Using the spin of an open shell in a 2-RDM bound: 7 electrons in 5 orbitals of the radical O[N]F

The radical FHNO (SMILES O[N]F). Bond lengths in Å: O–N 1.32. We keep 7 electrons in 5 delocalized ROHF/def2-SVP orbitals of the doublet, named by their main parts, and freeze the other 18. Filled in the mean field: 1 = σ(O–N) + sp(N), 2 = σ(O–N) − sp(N), 3 = p(O). Half filled: 4 = p(N). Empty: 5 = σ*(O–N).

H = Σ h_pq E_pq + ½ Σ (pq|rs)(E_pq E_rs − δ_qr E_ps), where E_pq = a_p†a_q + b_p†b_q, and a and b annihilate up and down electrons. Our bounds are for this finite model, defined by these rounded integrals, with h_pq = h_qp, (pq|rs) = (qp|rs) = (rs|pq) and all others zero. All energies are in millihartree.
h11 = −4702, h22 = −3732, h33 = −3622, h44 = −3511, h55 = −3534, h12 = −182, h15 = 117, h25 = −121, h34 = −116
(11|11) = 791, (11|22) = 560, (11|33) = 585, (11|44) = 581, (11|55) = 732, (22|22) = 702, (22|33) = 393, (22|44) = 603, (22|55) = 563, (33|33) = 705, (33|44) = 426, (33|55) = 587, (44|44) = 658, (44|55) = 581, (55|55) = 739
(12|12) = 93, (13|13) = 49, (14|14) = 55, (15|15) = 166, (23|23) = 13, (24|24) = 69, (25|25) = 82, (34|34) = 78, (35|35) = 29, (45|45) = 37
(11|12) = 80, (11|15) = −33, (11|25) = 56, (11|34) = 14, (22|12) = −73, (22|15) = −63, (22|25) = −71, (22|34) = 74, (33|12) = 105, (33|15) = 102, (33|25) = 101, (33|34) = −107, (44|12) = −43, (44|15) = −105, (44|25) = −38, (44|34) = 85, (55|12) = 72, (55|15) = −18, (55|25) = 39, (55|34) = 2
(12|15) = 61, (12|25) = 56, (12|34) = −50, (13|14) = 25, (13|23) = 14, (13|24) = −25, (13|35) = 19, (13|45) = −30, (14|23) = −11, (14|24) = −45, (14|35) = −17, (14|45) = −34, (15|25) = 69, (15|34) = −84, (23|24) = 13, (23|35) = 15, (23|45) = −4, (24|35) = 1, (24|45) = 16, (25|34) = −49, (35|45) = 2

How cheaply can we narrow the window on the energy E of the lowest doublet, and how much comes from its spin alone? The variational 2-RDM (two-electron reduced density matrix) lower bound, or bootstrap, is a semidefinite program. Its unknowns are the one- and two-body moments (expectation values), and it minimizes ⟨H⟩ under conditions that the true state meets. The moments that it finds, the minimizer, need not be those of any state. They can be taken real, and averaged over spin rotations and the changes of orbitals' signs that leave H unchanged. For an open shell, averaging over rotations makes the program smaller but the bound weaker. We start with the sum rules ⟨N⟩ = 7, ⟨E_pq N⟩ = 7⟨E_pq⟩ and ⟨S²⟩ = ¾, and with ⟨O†O⟩ ≥ 0 for every O that removes two electrons (the P condition), adds two (Q) or moves one (G). Our plan from the start is to take the state with Sz = S in place of the average over rotations. In the first step we compare that with some cheap conditions, and then we set a target for the gap. At each later step we try further conditions, going on to larger ones, up to a limit, if none gains much. We shortlist them by their results, and from that list keep the cheapest that meets the target, or else the cheapest that gains at least nine tenths as much as the best.

For orbital 1, say, α1 = a1†a1, β1 = b1†b1, α1′ = 1 − α1, n1 = E11, m1 = 2 − n1, q1 = n1 − 1, S1 is its spin, and s1 and d1 project on single and double occupation. A configuration lists the number of electrons in each orbital. The upper bound comes from a trial state, here the lowest doublet eigenvector, at −16598.032. Its main configurations, with their weights rounded down, are 22210 97.8%, 21121 0.42%, 02212 0.41%, 12121 0.35%, 22120 0.33%, 11212 0.24%. Numbers are computed in floating point unless they are called proved. Proved bounds are rounded outwards. Unproved energies and gains can be off by 1 in their last digit, as we round them so that they add up. Working uses the printed numbers, an expectation value given without working uses the unrounded moments, and a 0 may be a small number rounded.

Step 1. P, Q and G give −16600.039, which leaves a gap of 2.007. We show a few of the moments, rounded, in units of 10⁻⁵. We mostly pick ones that differ a lot from the trial state's, or that a test below depends on.
moment | meaning | trial state | minimizer
d5 | σ*(O–N) doubly occupied | 922 | 1160
m1n5 | holes in orbital 1 times electrons in σ*(O–N) | 2626 | 3095
m2n5 | holes in orbital 2 times electrons in σ*(O–N) | 1869 | 1995
S2·S4 | spin correlation of orbital 2 and p(N) | −43 | 130
S4·S5 | spin correlation of p(N) and σ*(O–N) | −70 | −193
E51² | a pair from orbital 1 to σ*(O–N) | −12628 | −13729
E41E54 | electrons from orbital 1 to p(N) and from p(N) to σ*(O–N) | 3865 | 6221
Against the trial state, the minimizer changes the terms of H that move no electrons by +2.48. Among the others, it saves most on moving a pair from orbital 1 to σ*(O–N) (−1.83), then an electron from orbital 1 to σ*(O–N) (−1.74), then two electrons from orbital 1 and p(O) to p(N) and σ*(O–N) (−1.04).

In this step we search separately for inequalities that involve the total spin, and reserve up to two numbered tests for them, even if other kinds of test promise more. To find the other numbered tests, we scan thousands of simple inequalities and equations at the minimizer, and pick a few that it breaks, favouring short ones with a large estimated gain. For contrast, we sometimes add one that it meets.

(1) Let T = S1 + S2 + S3 + S5, the spin of orbitals 1, 2, 3 and 5, and R = S − T. They must couple to spin ½, so T·S = ½(S² + T² − R²) is 0 if T² = 0, and otherwise has these ranges: T² = ¾, −¼ to ¾; T² = 2, −½ to 1; T² = 15/4, −¾ to 5/4; T² = 6, −1 to 3/2. So T² − T·S ≥ 0.
⟨T·R⟩ = ⟨S1·S4 + S2·S4 + S3·S4 + S4·S5⟩ = 62 + 130 + (−12) + (−193) = −13
With T·S = T² + T·R, ⟨T² − T·S⟩ = ⟨−T·R⟩ = 13, so it holds. The trial state gives 162.

(2) X = α1′ + β1′ + α2′ − α5 takes integer values, so X(X − 1) ≥ 0.
⟨½X(X − 1)⟩ = ⟨α5 + α1′β1′ + α1′α2′ + β1′α2′ − α1′α5 − β1′α5 − α2′α5⟩ = 1485 + 482 + 22 + 121 − 837 − 711 − 605 = −43, which is impossible. The trial state gives 47. Mixing in 43/90 ≈ 48% of the trial state would repair it, so alone it can close at most that much of the gap.

Erdahl's T2 condition is ⟨O†O + OO†⟩ ≥ 0 for any sum O of products of a creator followed by two annihilators. The three-body terms cancel.
(3) This tests the amplitude for moving an electron from orbital 1 to σ*(O–N) with the T2 operators u = b5†a1a5, v = b2†a1a2 and w = b4†a4a5, writing (u,v) for ⟨u†v + vu†⟩.
(u,u) = ⟨α1α5β5′ + α1′α5′β5⟩ = ⟨α5 − α1′α5 + α1′β5 − α5β5⟩ = 1485 − 837 + 711 − 1160 = 199
(v,v) = ⟨α1α2β2′ + α1′α2′β2⟩ = ⟨β2′ + α1′α2′ − α1′β2′ − α2′β2′⟩ = 655 + 22 − 121 − 278 = 278
(w,w) = ⟨α4β4′α5 + α4′β4α5′⟩ = ⟨β4 − α4β4 + α4α5 − β4α5⟩ = 50655 − 1312 + 907 − 1035 = 49215
(u,v) = ⟨−a2†b5†b2a5⟩ = −212
(u,w) = ⟨−a4†b5†b4a1⟩ = −2253
(v,w) = 0
For O = 19u + 13v + w, (O,O) = 361(199) + 169(278) + 49215 + 494(−212) + 38(−2253) + 26(0) = −22306, which is impossible. The trial state gives 49385. So alone it can close at most 22306/71691 ≈ 31% of the gap.

T2′ extends T2 by letting each of its two squares add its own single annihilators, on any of the same orbitals, to O. Three sets in braces give the orbitals for each of O's three factors. Doublet or quartet limits O to that spin. We can ask that a few orbitals have a positive reduced density matrix, with only the electron numbers and spins that the other orbitals can complete. Its higher moments are new unknowns, shared with any other condition on those orbitals.
A condition's cost is its number of Lagrange multipliers: one for an equation or inequality, and r(r + 1)/2 for each spin block with r rows, which makes 1000 for P, Q and G. Its least eigenvalue is that of its matrix at the current minimizer, in the moments' units, with a row for each distinct product of operators. Its gain is the rise in the bound when we add it and solve again. A density matrix has a row for each allowed state. Higher moments are chosen to make the least eigenvalue as large as possible, even where kept conditions share them.
Instead of averaging over rotations, we can take the member |ψ⟩ of the multiplet with Sz = S. Its up and down moments are then separate unknowns, the sum rules say that N↑ − 4, N↓ − 3 and S₊ = Σ a_p†b_p annihilate it, and each block has one change in Sz instead of one spin.
To search for good orbitals for a type of condition, we estimate the gains of many choices, solve with up to three of the most promising, and list the best. Other candidates may just take the orbitals of a numbered test. In all we solve with 12 conditions, and list 9.
condition | cost | least eigenvalue | gain
(3) alone | 1 | – | 0.050
(2) alone | 1 | – | 0.047
density matrix of {1,2,5} | 70 | −9.1 | 0.174
(3) for every choice of orbitals | 120 | – | 0.050
T2 on {3,4}†{1,2,5}{1,2,5} | 192 | −292 | 0.708
density matrices of {1,4,5}, {2,4,5} and {3,4,5} | 210 | −42 | 0.919
quartet T2 on {2,3,4,5}†{1,3,5}{2,3,5} | 300 | −65 | 0.337
T2′ on {3,4}†{1,5}{1,2,5} | 372 | −293 | 0.712
P, Q and G for Sz = S | 2795 | – | 1.633
Taking Sz = S gains most in this table, but we put a low cap on the others' cost. Adding all of T1 instead, as defined below, would gain 0.569 at a cost of 875. As planned, we take Sz = S from now on, and the gap falls to 0.374. We set a target of 0.05.

Step 2.
moment | meaning | trial state | minimizer
q4 | excess electrons in p(N) | 1118 | 1192
s4 | p(N) singly occupied | 98878 | 98803
α3 − β3 | spin density of p(O) | 1095 | 1143
α4 − β4 | spin density of p(N) | 98661 | 98572
E51E43 | electrons from orbital 1 to σ*(O–N) and from p(O) to p(N) | 8106 | 8388

(4) In a doublet, the spins of orbital 1 and σ*(O–N) are correlated equally along every axis, since 3 S1z S5z − S1·S5 has spin 2, which can't couple ½ to ½.
⟨3 S1z S5z − S1·S5⟩ = ⟨−½ α1′α5 + ½ β1′α5 + ½ α1′β5 + a1†b5†b1a5 − ½ β1′β5⟩ = −½(781) + ½(660) + ½(533) + 140 − ½(746) = −27, which is impossible.

T1 is like T2, but for products of three annihilators. Braces limit O to some orbitals. Spin-resolved P, Q and G count only the part of O|ψ⟩ whose spin equals its Sz = M ≥ 0. With O′ = [S₊, O] and O″ = [S₊, O′], its squared norm is ⟨O†O⟩ − ⟨O′†O′⟩/(2M + 2) + ⟨O″†O″⟩/(2(2M + 2)(2M + 3)). The quadrupole sum rules say that all two-body operators of spin 2 have zero expectation in a doublet. The Brillouin conditions are ⟨[H, E_pq]⟩ = 0, which holds in any eigenstate.
We solve with 12 conditions, and list 9.
condition | cost | least eigenvalue | gain
Brillouin conditions | 10 | – | 0.000
quadrupole sum rules | 55 | – | 0.110
T2 on {3,4} | 116 | −5.4 | 0.001
density matrices of {1,2,4} and {1,2,5} | 200 | – | 0.055
T2′ on {3,4} | 216 | −5.4 | 0.001
T1 on {5}{1,2,3}{1,2,3,5} | 252 | −17 | 0.014
spin-resolved Q | 380 | 0 | 0.000
spin-resolved P | 380 | −3.9 | 0.000
spin-resolved G | 1600 | −50 | 0.114
Nothing comes from the Brillouin conditions, since P, Q and G are the same in any orbitals, so that no rotation of the minimizer can lower its energy. We keep the quadrupole sum rules, and the gap falls to 0.264.

Step 3. The unit is now 10⁻⁴.
moment | meaning | trial state | minimizer
q4 | excess electrons in p(N) | 112 | 117
s4 | p(N) singly occupied | 9888 | 9882
α3 − β3 | spin density of p(O) | 109 | 115
α4 − β4 | spin density of p(N) | 9866 | 9860
E51E43 | electrons from orbital 1 to σ*(O–N) and from p(O) to p(N) | 811 | 831

We solve with 11 conditions, and list 8.
condition | cost | least eigenvalue | gain
density matrix of {3,4,5} | 100 | – | 0.004
T2 on {1,2} | 116 | 3.8 | 0.000
spin-resolved P | 380 | 0.57 | 0.000
spin-resolved Q | 380 | 0 | 0.000
T1 on {1,2,3,5} | 620 | −0.47 | 0.000
T1 on {3,4}{1,2,5}{1,2,5} | 642 | −2.8 | 0.231
T2 on {1,5}†{1,5}{3,4} | 672 | −0.41 | 0.017
spin-resolved G | 1600 | −0.27 | 0.019
We keep T1 on {3,4}{1,2,5}{1,2,5}, and the gap falls to 0.033.

That meets the target. All three spin-resolved conditions and the quadrupole sum rules, in place of our additions, would leave 0.245. Leaving out each addition in turn would lose 0.059 and 0.231. For comparison, P, Q and G for Sz = S would leave 0.050 with all of T1 at a cost of 2660, or 0.000 with all of T2′ at a cost of 36960.

For the conditions that we kept, the Lagrange multipliers write H as a constant plus terms with nonnegative expectation values (a sum-of-squares certificate, too long to print). Rounding them and the trial state, checking in exact arithmetic and rounding the result outwards proves −16598.065 ≤ E ≤ −16598.031.
Evaluating the certificate in the trial state shows where the remaining gap is, rounded so as to add up: 0.001 in Q, 0.007 in G and 0.025 in T1 on {3,4}{1,2,5}{1,2,5}. The other conditions have under 0.001 each.